Glauber dynamics of the Ising model with mixed couplings on the checkerboard lattice

Every site of the checkerboard lattice (each site has 4 axial bonds and 2 diagonal bonds) has a spin + or −. A configuration's weight has a factor 10/9 per axial bond with equal spins and 2/3 per diagonal bond with equal spins. At rate 1 each site is redrawn given the rest. Bound the generator's least nonzero decay rate Δ, for all large periodic systems whose sides are multiples of 6 cells.

All bounds and ranges are rounded outwards (lower limits down, upper ones up). The percentage width comes from the printed bounds.

Dobrushin's bound. A one-site difference between two coupled copies heals at rate 1. It spreads to a neighbour no faster than its influence, the total variation by which it changes that neighbour's law. So Δ ≥ 1 − Σ influence. Throughout, outside neighbours are treated as independent, even if shared or adjacent, which only adds cases. A site's law, as one neighbour (the partner) changes, with one row for each value of its odds:
other neighbours | odds +:− without the partner | P(+) if the partner is +, − | influence (decimals rounded up)
axial bond (largest only):
axial +++, diagonal ++ | 4000:6561 | 40000/99049, 400/1129 | 0.0496
axial +++, diagonal +− | 1000:729 | 10000/16561, 100/181 | 0.0514
axial ++−, diagonal ++ | 40:81 | 400/1129, 4/13 | 684/14677
axial ++−, diagonal +− | 10:9 | 100/181, 1/2 | 19/362
axial +−−, diagonal +− | 9:10 | 1/2, 81/181 | 19/362
axial +−−, diagonal −− | 81:40 | 9/13, 729/1129 | 684/14677
axial −−−, diagonal +− | 729:1000 | 81/181, 6561/16561 | 0.0514
axial −−−, diagonal −− | 6561:4000 | 729/1129, 59049/99049 | 0.0496
diagonal bond (largest only):
axial ++++, diagonal + | 20000:19683 | 40000/99049, 10000/16561 | 0.2000
axial +++−, diagonal + | 200:243 | 400/1129, 100/181 | 0.1982
axial +++−, diagonal − | 50:27 | 100/181, 25/34 | 1125/6154
axial ++−−, diagonal + | 2:3 | 4/13, 1/2 | 5/26
axial ++−−, diagonal − | 3:2 | 1/2, 9/13 | 5/26
axial +−−−, diagonal + | 27:50 | 9/34, 81/181 | 1125/6154
axial +−−−, diagonal − | 243:200 | 81/181, 729/1129 | 0.1982
axial −−−−, diagonal − | 19683:20000 | 6561/16561, 59049/99049 | 0.2000
With the largest influences rounded up, 1 − (4·19/362 + 2·1/5) gives Δ ≥ 353/905.

Pairs. Minus the generator is a sum H of projectors hₓ = 1 − (conditional average over site x), which commute unless adjacent, so H² ≥ H + Σ{h,h′} over bonds. Also {h,h′} ≥ −c(h + h′), with c the two sites' maximal correlation given the rest. The largest distinct values:
bond | their odds without each other | joint weights | c²
axial | 10:9, 10:9 | [[100,81], [81,81]] | 1539²/(181·162·181·162) = 361/131044
diagonal | 20000:19683, 20000:19683 | [[400000000,590490000], [590490000,387420489]] | 0.0400
So the largest c on each bond equals the largest influence, and this gains nothing on Dobrushin.

Clusters. A semidefinite program shares the products in H² among the bonds and the connected sets of k sites, so that each set's Σb{h,h′} + Σah is ≥ 0 for every boundary. Then Δ ≥ 1 − Σa, summed over the sets that contain a site.
k | shapes | boundary cases | Δ ≥ (each a constant) | Δ ≥ (each a depends on the neighbours) | unknowns in the latter | seconds
2 | 2 | 133 | 0.39007 | 0.418 | 44 | 0.06
3 | 4 | 2394 | 0.587 | 0.602 | 274 | 5
Without the positive products of non-neighbours, k = 3 gives 0.602.

Upper bound. Δ ≤ ⟨H²⟩/⟨H⟩ for any test function. Take Σεₓuₓ, with u = 1, −1 on +, − and ε having phases in multiples of π/3 whose differences have mean cosine 0 on axial bonds and −1 on diagonal bonds (averaging over the pattern's symmetric images gives every such bond that mean). With dₓ = hₓuₓ, the ratio is 1 + 2Σ_bonds Re(ε*ε′)⟨dd′⟩/Σ_sites |ε|²⟨d²⟩. Each average lies between its extremes over all boundary conditions of a surrounding patch:
patch | ⟨d²⟩ | ⟨dd′⟩ axial | ⟨dd′⟩ diagonal | Δ ≤
10 sites (0.02 s) | 0.904 to 0.926 | −0.0452 to −0.0431 | 0.173 to 0.177 | 0.627
14 sites (0.04 s) | 0.911 to 0.923 | −0.0451 to −0.0434 | 0.174 to 0.177 | 0.623
20 sites (0.8 s) | 0.916 to 0.92 | −0.0448 to −0.0441 | 0.174 to 0.177 | 0.622
Per cell, the last is 1 + (−4·0.174)/(2·0.92). So 0.602 ≤ Δ ≤ 0.622, a width of 3.2% of the upper bound.